Two-electron density-matrix bounds for dimethylberyllium (CH₃BeCH₃) with Be–C at 2.9 Å, (4e, 6o)

The model geometry is D3d, with these bond lengths in Å: each Be–C 1.72; C1–H1, C1–H2, C1–H3, C2–H4, C2–H5, C2–H6 1.09. Angles: C1–Be–C2 180°, H1–C1–Be 114°. Dihedrals: H1–C1–C2–H4 60°, H3–C1–C2–H4 180°. From there Be–C1 and Be–C2 are set to 2.9 Å, the pieces moving rigidly. H is the Coulomb Hamiltonian of 4 electrons in the 6 natural orbitals of a ¹Ag CASSCF/cc-pVDZ solution, with 9 inner orbitals (4 ag, 1 bg, 1 au, 3 bu) kept full. This finite model is defined by its integrals in double precision, and its lower bounds say nothing about the continuum.

Orbitals (C2h labels; main atomic weights):
1 (ag): σ(Be–C); Be 2s 71%, C 2p 26%
2 (bu): σ(Be–C); C 2p 73%, Be 2p 14%
3 (ag): σ*(Be–C); C 2p 58%, Be 2s 29%
4 (bu): σ*(Be–C); Be 2p 85%, C 2p 11%
5 (au), 6 (bu): Be 2p

The determinant Φ with occupations |220000⟩ lies at −93.5980 hartree. E is H's lowest singlet eigenvalue, in millihartree (mEh) from there, and −E will be called the correlation energy. How closely does each positivity condition bound E, and what does it forbid?

Energy bounds are rounded outwards (lower ones down, upper ones up). The gaps and percentages that follow come from the printed numbers, and are rounded down where marked ≥.

⟨H⟩ is linear in the one- and two-electron density matrices (the moments), so its minimum under conditions that every state obeys is a lower bound, here certified in interval arithmetic. The minimizing moments are called the optimum. With annihilators a, occupations n = a†a and their total N, ⟨B†B⟩ ≥ 0 for any linear combination B of monomials aa (D), a†a† (Q) or a†a (G). For aaa (T1) or a†aa (T2), the three-electron terms cancel in ⟨B†B + BB†⟩ ≥ 0. The moments are spin-invariant, and obey the sum rules ⟨X(N − 4)⟩ = ⟨XS_z⟩ = 0 for X = 1 or a†a. So the 4 electrons form 3 singlet and 3 triplet pairs, and the 8 holes 10 and 18. The 135 distinct moments fill blocks of these sizes.
operators | Ag | Bg | Au | Bu
D, Q, spin 0 | 10 | 3 | 2 | 6
D, Q, spin 1 | 4 | 3 | 2 | 6
G, spin 0 | 14 | 6 | 4 | 12
G, spin 1 | 14 | 6 | 4 | 12
T1, spin 1/2 | 22 | 12 | 13 | 23
T1, spin 3/2 | 6 | 6 | 4 | 4
T2, spin 1/2 | 68 | 36 | 40 | 72
T2, spin 3/2 | 28 | 18 | 17 | 27

H couples Φ by V = 132 mEh to a function with occupations |202000⟩ that lies Δ = 254 above it, so those two alone reach about Δ/2 − √(V² + Δ²/4) = −56. Full CI (37 ¹Ag functions) gives a state Ψ with the leading weights |220000⟩ 0.709, |202000⟩ 0.173, |111100⟩ 0.068, |020020⟩ 0.0093, |020002⟩ 0.0093, |020200⟩ 0.0076 and occupations 1.846, 1.546, 0.444, 0.097, 0.033, 0.033. Ψ proves E ≤ −118.9904 and is numerically exact, so a lower bound's gap to that is its own slack. Among cheaper upper bounds, CISD (18 functions) gives −107.7 and CISDT (29 functions) gives −111.4.

In the ladder, Pauli caps each spin orbital at one electron. An eigenvalue is the least value of a condition's mean square over B with coefficients of norm 1, and the last column has those below −10⁻⁵ of the next two conditions, at each optimum.
conditions | E ≥ | gap | gap over −E | seconds | eigenvalues
D | −617 | 498.0096 | 419% | 0.02 | Q −1.0, G −2.0
D+Pauli | −617 | 498.0096 | 419% | 0.02 | Q −1.0, G −2.0
DQ | −207.0 | 88.0096 | 74% | 0.03 | G −0.84, T1 −0.44
DG | −122.80 | 3.8096 | 3.2% | 0.06 | Q −0.021, T1 −0.028
DQG | −122.37 | 3.3796 | 2.8% | 0.06 | T1 −0.011, T2 −0.022
DQG+T1 | −120.691 | 1.7006 | 1.4% | 0.1 | T2 −0.0086
DQG+T2 | −119.0118 | 0.0214 | 0.018% | 0.3 | –
DQG+T1+T2 | −119.0118 | 0.0214 | 0.018% | 0.4 | –

The D+Pauli optimum violates Q, for example on orbitals 1, 2 [σ(Be–C)]. Take B₁ = a†₂↑a†₂↓ and B₂ = a†₁↑a†₁↓.
rounded mean of | Ψ | D+Pauli
B₁†B₁ = (1−n₂↑)(1−n₂↓) = 1 − n₂↑ − n₂↓ + n₂↑n₂↓ | 0.192 | 0.493
B₂†B₂ = (1−n₁↑)(1−n₁↓) = 1 − n₁↑ − n₁↓ + n₁↑n₁↓ | 0.040 | 0.310
B₁†B₂ = a₂↓a₂↑a†₁↑a†₁↓ = a†₁↑a†₁↓a₂↓a₂↑ | 0.017 | −1.034
In the last column the cross term's size exceeds the Cauchy–Schwarz limit √(0.493×0.310) = 0.391. For B = B₁ + B₂, ⟨B†B⟩ = 0.493 + 0.310 − 2×1.034 = −1.265, against 0.266 in Ψ. In all, Q closes 82% of the D+Pauli gap. Imposing this 2×2 block alone gives E ≥ −544, or 18% of the gain from Q. All of Q on these 2 orbitals gives E ≥ −480, or 33% of that gain.

The DQ optimum violates G, for example on orbitals 1, 2 [σ(Be–C)] and 3, 4 [σ*(Be–C)]. Take B₁ = a†₂↓a₁↓, B₂ = a†₁↑a₂↑ and B₃ = a†₃↓a₄↓.
rounded mean of | Ψ | DQ
B₁†B₁ = n₁↓(1−n₂↓) = n₁↓ − n₁↓n₂↓ | 0.210 | 0.313
B₂†B₂ = (1−n₁↑)n₂↑ = n₂↑ − n₁↑n₂↑ | 0.060 | 0.165
B₃†B₃ = (1−n₃↓)n₄↓ = n₄↓ − n₃↓n₄↓ | 0.040 | 0.120
B₁†B₂ = a†₁↓a₂↓a†₁↑a₂↑ = a†₁↑a†₁↓a₂↓a₂↑ | 0.017 | −0.258
B₁†B₃ = a†₁↓a₂↓a†₃↓a₄↓ = a†₁↓a†₃↓a₄↓a₂↓ | 0.044 | 0.192
B₂†B₃ = a†₂↑a₁↑a†₃↓a₄↓ = a†₂↑a†₃↓a₄↓a₁↑ | 0.008 | 0.161
For B = B₁ + B₂ − B₃, the last column gives ⟨B†B⟩ = 0.313 + 0.165 + 0.120 − 2×0.258 − 2×0.192 − 2×0.161 = −0.624, against 0.240 in Ψ. In all, G closes 96% of the DQ gap. Imposing this 3×3 block alone gives E ≥ −186.5, or 24% of the gain from G. All of G on these 4 orbitals gives E ≥ −123.92, or 98% of that gain.

The DG optimum violates Q, for example on orbitals 1, 2 [σ(Be–C)] and 3, 4 [σ*(Be–C)]. Take B₁ = a†₄↑a†₄↓, B₂ = a†₃↑a†₃↓, B₃ = a†₂↑a†₂↓ and B₄ = a†₁↑a†₁↓.
rounded mean of | Ψ | DG
B₁†B₁ = (1−n₄↑)(1−n₄↓) = 1 − n₄↑ − n₄↓ + n₄↑n₄↓ | 0.917 | 0.924
B₂†B₂ = (1−n₃↑)(1−n₃↓) = 1 − n₃↑ − n₃↓ + n₃↑n₃↓ | 0.741 | 0.754
B₃†B₃ = (1−n₂↑)(1−n₂↓) = 1 − n₂↑ − n₂↓ + n₂↑n₂↓ | 0.192 | 0.188
B₄†B₄ = (1−n₁↑)(1−n₁↓) = 1 − n₁↑ − n₁↓ + n₁↑n₁↓ | 0.040 | 0.044
B₁†B₂ = a₄↓a₄↑a†₃↑a†₃↓ = a†₃↑a†₃↓a₄↓a₄↑ | 0.020 | 0.037
B₁†B₃ = a₄↓a₄↑a†₂↑a†₂↓ = a†₂↑a†₂↓a₄↓a₄↑ | −0.035 | −0.056
B₁†B₄ = a₄↓a₄↑a†₁↑a†₁↓ = a†₁↑a†₁↓a₄↓a₄↑ | −0.101 | −0.109
B₂†B₃ = a₃↓a₃↑a†₂↑a†₂↓ = a†₂↑a†₂↓a₃↓a₃↑ | −0.365 | −0.358
B₂†B₄ = a₃↓a₃↑a†₁↑a†₁↓ = a†₁↑a†₁↓a₃↓a₃↑ | −0.041 | −0.093
B₃†B₄ = a₂↓a₂↑a†₁↑a†₁↓ = a†₁↑a†₁↓a₂↓a₂↑ | 0.017 | 0.018
For B = B₁ + 3B₂ + 5B₃ + 5B₄, the last column gives ⟨B†B⟩ = 0.924 + 9×0.754 + 25×0.188 + 25×0.044 + 6×0.037 − 10×0.056 − 10×0.109 − 30×0.358 − 30×0.093 + 50×0.018 = −0.548, against 0.816 in Ψ. In all, Q closes 11% of the DG gap. Imposing this 4×4 block alone gains next to nothing. All of Q on these 4 orbitals gives E ≥ −122.53, or 63% of the gain from Q.

The DQG optimum violates T1, for example on orbitals 1, 2 [σ(Be–C)] and 3 [σ*(Be–C)]. Take B₁ = a₂↓a₂↑a₁↑ and B₂ = a₃↓a₃↑a₁↑ (braces are anticommutators).
rounded mean of | Ψ | DQG
{B₁†, B₁} = n₁↑n₂↑n₂↓ + (1−n₁↑)(1−n₂↑)(1−n₂↓) = 1 − n₁↑ − n₂↑ − n₂↓ + n₁↑n₂↑ + n₁↑n₂↓ + n₂↑n₂↓ | 0.722 | 0.767
{B₂†, B₂} = n₁↑n₃↑n₃↓ + (1−n₁↑)(1−n₃↑)(1−n₃↓) | 0.201 | 0.163
{B₁†, B₂} = [n₁↑ + (1−n₁↑)]a†₂↑a†₂↓a₃↓a₃↑ = a†₂↑a†₂↓a₃↓a₃↑ | −0.365 | −0.362
In the last column the cross term's size exceeds the Cauchy–Schwarz limit √(0.767×0.163) = 0.354. For B = B₁ + 2B₂, ⟨B†B + BB†⟩ = 0.767 + 4×0.163 − 4×0.362 = −0.029, against 0.066 in Ψ. In all, T1 closes 50% of the DQG gap. Imposing this 2×2 block alone gives E ≥ −122.32, or 3.0% of the gain from T1. All of T1 on these 3 orbitals gives E ≥ −122.29, or 4.8% of that gain.

The DQG optimum violates T2, for example on orbitals 1, 2 [σ(Be–C)] and 3, 4 [σ*(Be–C)]. Take B₁ = a†₄↓a₄↑a₁↑ and B₂ = a†₄↓a₃↑a₂↑.
rounded mean of | Ψ | DQG
{B₁†, B₁} = n₁↑n₄↑(1−n₄↓) + (1−n₁↑)(1−n₄↑)n₄↓ = n₄↓ + n₁↑n₄↑ − n₁↑n₄↓ − n₄↑n₄↓ | 0.046 | 0.042
{B₂†, B₂} = n₂↑n₃↑(1−n₄↓) + (1−n₂↑)(1−n₃↑)n₄↓ | 0.004 | 0.003
{B₁†, B₂} = [(1−n₄↓) + n₄↓]a†₁↑a†₄↑a₃↑a₂↑ = a†₁↑a†₄↑a₃↑a₂↑ | 0.013 | 0.021
In the last column the cross term's size exceeds the Cauchy–Schwarz limit √(0.042×0.003) = 0.011. For B = B₁ − 2B₂, ⟨B†B + BB†⟩ = 0.042 + 4×0.003 − 4×0.021 = −0.030, against 0.010 in Ψ. In all, T2 closes 99.4% of the DQG gap. Imposing this 2×2 block alone gives E ≥ −121.98, or 12% of the gain from T2. All of T2 on these 4 orbitals gives E ≥ −119.329, or 91% of that gain.

The DQG+T1 optimum violates T2, for example on orbitals 2 [σ(Be–C)] and 3, 4 [σ*(Be–C)]. Take B₁ = a†₂↓a₄↑a₃↑, B₂ = a†₃↓a₄↑a₂↑ and B₃ = a†₄↓a₃↑a₂↑.
rounded mean of | Ψ | DQG+T1
{B₁†, B₁} = (1−n₂↓)n₃↑n₄↑ + n₂↓(1−n₃↑)(1−n₄↑) = n₂↓ − n₂↓n₃↑ − n₂↓n₄↑ + n₃↑n₄↑ | 0.7322 | 0.7386
{B₂†, B₂} = n₂↑(1−n₃↓)n₄↑ + (1−n₂↑)n₃↓(1−n₄↑) | 0.1886 | 0.1799
{B₃†, B₃} = n₂↑n₃↑(1−n₄↓) + (1−n₂↑)(1−n₃↑)n₄↓ | 0.0041 | 0.0042
{B₁†, B₂} = −[n₄↑ + (1−n₄↑)]a†₃↑a†₃↓a₂↓a₂↑ = −a†₃↑a†₃↓a₂↓a₂↑ | 0.3654 | 0.3659
{B₁†, B₃} = [n₃↑ + (1−n₃↑)]a†₄↑a†₄↓a₂↓a₂↑ = a†₄↑a†₄↓a₂↓a₂↑ | −0.0350 | −0.0431
{B₂†, B₃} = −[n₂↑ + (1−n₂↑)]a†₄↑a†₄↓a₃↓a₃↑ = −a†₄↑a†₄↓a₃↓a₃↑ | −0.0200 | −0.0264
For B = B₁ − 2B₂ − 2B₃, the last column gives ⟨B†B + BB†⟩ = 0.7386 + 4×0.1799 + 4×0.0042 − 4×0.3659 + 4×0.0431 − 8×0.0264 = −0.0274, against 0.0214 in Ψ. In all, T2 closes 99% of the DQG+T1 gap. Imposing this 3×3 block alone gives E ≥ −120.366, or 19% of the gain from T2. All of T2 on these 3 orbitals gives E ≥ −120.322, or 22% of that gain.

The optima's moments, here and above, are uncertified. In this selection, n with no arrow counts both spins, and S is an orbital's spin.
rounded mean of | Ψ | DQG+T1+T2 | DQG+T1 | DQG | DQ
n₁ | 1.846 | 1.846 | 1.846 | 1.845 | 1.262
n₂ | 1.546 | 1.546 | 1.550 | 1.569 | 0.964
n₃ | 0.444 | 0.444 | 0.435 | 0.415 | 1.121
n₄ | 0.097 | 0.097 | 0.098 | 0.099 | 0.584
n₅, n₆ | 0.033 | 0.034 | 0.036 | 0.037 | 0.034
a†₃↑a†₃↓a₂↓a₂↑ | −0.365 | −0.365 | −0.366 | −0.362 | 0.008
a†₅↑a†₅↓a₁↓a₁↑ | −0.101 | −0.101 | −0.109 | −0.112 | −0.067
a†₄↑a†₄↓a₁↓a₁↑ | −0.101 | −0.101 | −0.103 | −0.112 | 0.088
S₁·S₂ | −0.039 | −0.039 | −0.033 | −0.034 | 0.087
S₁·S₃ | −0.033 | −0.033 | −0.032 | −0.019 | −0.062

So −119.0118 ≤ E ≤ −118.9904. CISD provably holds at least 107.7/122.37 ≥ 88.0% of the correlation energy by DQG, and 107.7/119.0118 ≥ 90.4% by DQG+T1+T2.